The electric field gradient at N1 in isocyanic acid from density matrices under an energy cap

Isocyanic acid, CHNO, has the SMILES N=C=O, whose order numbers its heavy atoms. It is held planar, with these (y, z) in Å: N1 (−0.25, −0.73), C2 (−0.11, 0.48), O3 (−0.14, 1.65), H on N1 (0.51, −1.40). Ĥ is the Coulomb Hamiltonian of 8 electrons (14 more are frozen) in 8 orbitals: 1a″² 8a′² 9a′² 2a″² of Hartree–Fock (RHF) in cc-pVDZ, and the lowest 4 of the 5 virtual combinations closest to the STO-3G space. Its rounded integrals define a finite-basis problem, not the continuum one. Energies are in mEh, with totals counted from E(RHF) = −167.777 Eh. The Fock levels are 1a″ −649 (49% on O3), 8a′ −638 (45% on O3), 9a′ −478 (64% on N1), 2a″ −445 (62% on N1), 10a′ 240 (57% on C2), 3a″ 307 (58% on C2), 11a′ 500 (37% on C2) and 12a′ 668 (34% on N1). Percentages are uncertified weights of orbitals on atoms and, below, of vectors in excitations i → a of the RHF determinant (only the largest are listed).

ψ is the lowest of 900 ¹A′ states (in Cs), and A is the electric field gradient at N1, Σq(3x² − r²)/r⁵ over all other charges q, about that nucleus (in a.u.). Operators are projected on these states. Enclose ⟨A⟩ in ψ by semidefinite programs over the 583 elements of the one- and two-electron density matrices, given the electron number N, the spin S and an upper bound U on the energy. Bounds are rounded outwards. Widths are taken from the printed bounds; other table entries, intermediate steps and diagnostics use unrounded values.

The one-electron matrix of A has the rounded eigenvalues −2.419, −0.01, 0.008, 0.013, 0.021, 0.061, 0.886, 1.349, and the nuclei and frozen electrons add 1.041. Filling the unrounded ones from either end with 4 pairs gives A₋ = −3.78 ≤ A ≤ A₊ = 5.68. Shell by shell, RHF gives 1.041 (nuclei and frozen electrons) − 2×0.254 (1a″) + 2×0.188 (8a′) + 2×0.543 (9a′) − 2×1.178 (2a″) ≈ −0.36. Every state has ⟨O†O⟩ ≥ 0 for O ~ aa (D), a†a† (Q) and a†a (G), and ⟨O†O + OO†⟩ ≥ 0 for aaa (T1) and a†aa (T2). For O ~ a†a that keep its spin and spatial symmetry, the eigenstate ψ also obeys 13 Brillouin equations ⟨[Ĥ, O]⟩ = 0 (B) and, being the lowest, stability, ⟨[O†, [Ĥ, O]]⟩ ≥ 0 (St). So ⟨A⟩ lies between the extremes of A over all density matrices that pass these tests and have ⟨Ĥ⟩ ≤ U; no gap is needed. With U = −74.45, from full CI, verified dual solutions give these intervals, whose widths are in units of 0.0108, the distance from RHF's −0.3616 to the uncertified true −0.3724:
conditions | largest block | seconds | energy ≥ | ⟨A⟩ | width
D and occupations ≤ 2 | 21 | 0.94 | −4855 | [−3.78, 5.66] | 870
DQ | 21 | 1.2 | −609 | [−2.52, 2.70] | 480
DQG | 34 | 3.1 | −84.3 | [−0.93, 0.19] | 100
DQG + B | 34 | 2.8 | −84.3 | [−0.61, −0.14] | 44
DQG + T1 + T2 | 260 | 100 | −74.72 | [−0.47, −0.28] | 18
DQG + T1 + T2 + B | 260 | 120 | −74.72 | [−0.412, −0.334] | 7.2

B removes 58% of the DQG width. It cannot raise the energy bound, since the relaxed set is closed under orbital rotations. T1 and T2 take the distance from that bound to U from 9.85 to 0.27, for which a square-root law predicts a width of 1.12×√(0.27/9.85) ≈ 0.19; it is 0.19. Keeping occupations between 0 and 2, DQG + B gives [−0.69, −0.05] without D, [−0.78, −0.01] without Q and [−2.01, 2.45] without G.

On states of this N and S, with the squares O†O sorted by O's spin, the DQG certificates read, with rounded multipliers, A + 0.93 ⪰ 0.0283(U − Ĥ) + squares, whose mean in ψ includes 51% from singlet G, 17% from triplet G and 14% from triplet Q; and 0.19 − A ⪰ 0.0277(U − Ĥ) + squares, whose mean in ψ includes 56% from singlet G, 18% from triplet G and 10% from singlet D. DQG's extreme one-electron density matrices (uncertified) differ most in:
element | of A | at the minimum | in ψ | at the maximum
2a″–3a″ | 1.075 | −0.174 | −0.003 | 0.152
9a′–10a′ | 0.247 | −0.114 | −0.014 | 0.083
9a′–11a′ | 0.429 | −0.087 | −0.017 | 0.042
1a″–3a″ | 0.518 | −0.004 | 0.038 | 0.087
The minimum has |⟨[Ĥ, O]⟩| = 140 for the rotation of 2a″ into 3a″, and a violated doublet T2 condition, led by a†(8a′) a(9a′) a(10a′). The maximum has |⟨[Ĥ, O]⟩| = 150 for the rotation of 2a″ into 3a″, and a violated doublet T2 condition, led by a†(2a″) a(1a″) a(3a″).

Looser caps give these intervals, beside the extremes over genuine states under the same cap:
cap U | all ¹A′ states (uncertified) | DQG | DQG + B | DQG + B + St
none | – | [−3.78, 5.68] | [−3.66, 5.60] | [−3.49, 4.92]
0 (RHF) | [−1.88, 1.11] | [−1.96, 1.19] | [−1.18, 0.37] | [−1.18, 0.37]
−67.0 (CISD) | [−0.87, 0.12] | [−1.12, 0.36] | [−0.70, −0.06] | [−0.70, −0.06]
−74.45 (full CI) | [−0.382, −0.363] | [−0.93, 0.19] | [−0.61, −0.14] | [−0.61, −0.14]

Under the RHF and CISD caps, DQG + B gives a narrower interval than perfect knowledge of which density matrices belong to states would. With no cap, B and St leave 89% of DQG's interval, and B alone 98%. Every interval contains the RHF value, −0.3616, so the direction of the correlation shift is not decided. ⟨A⟩ is negative, as DQG + B is the first to prove.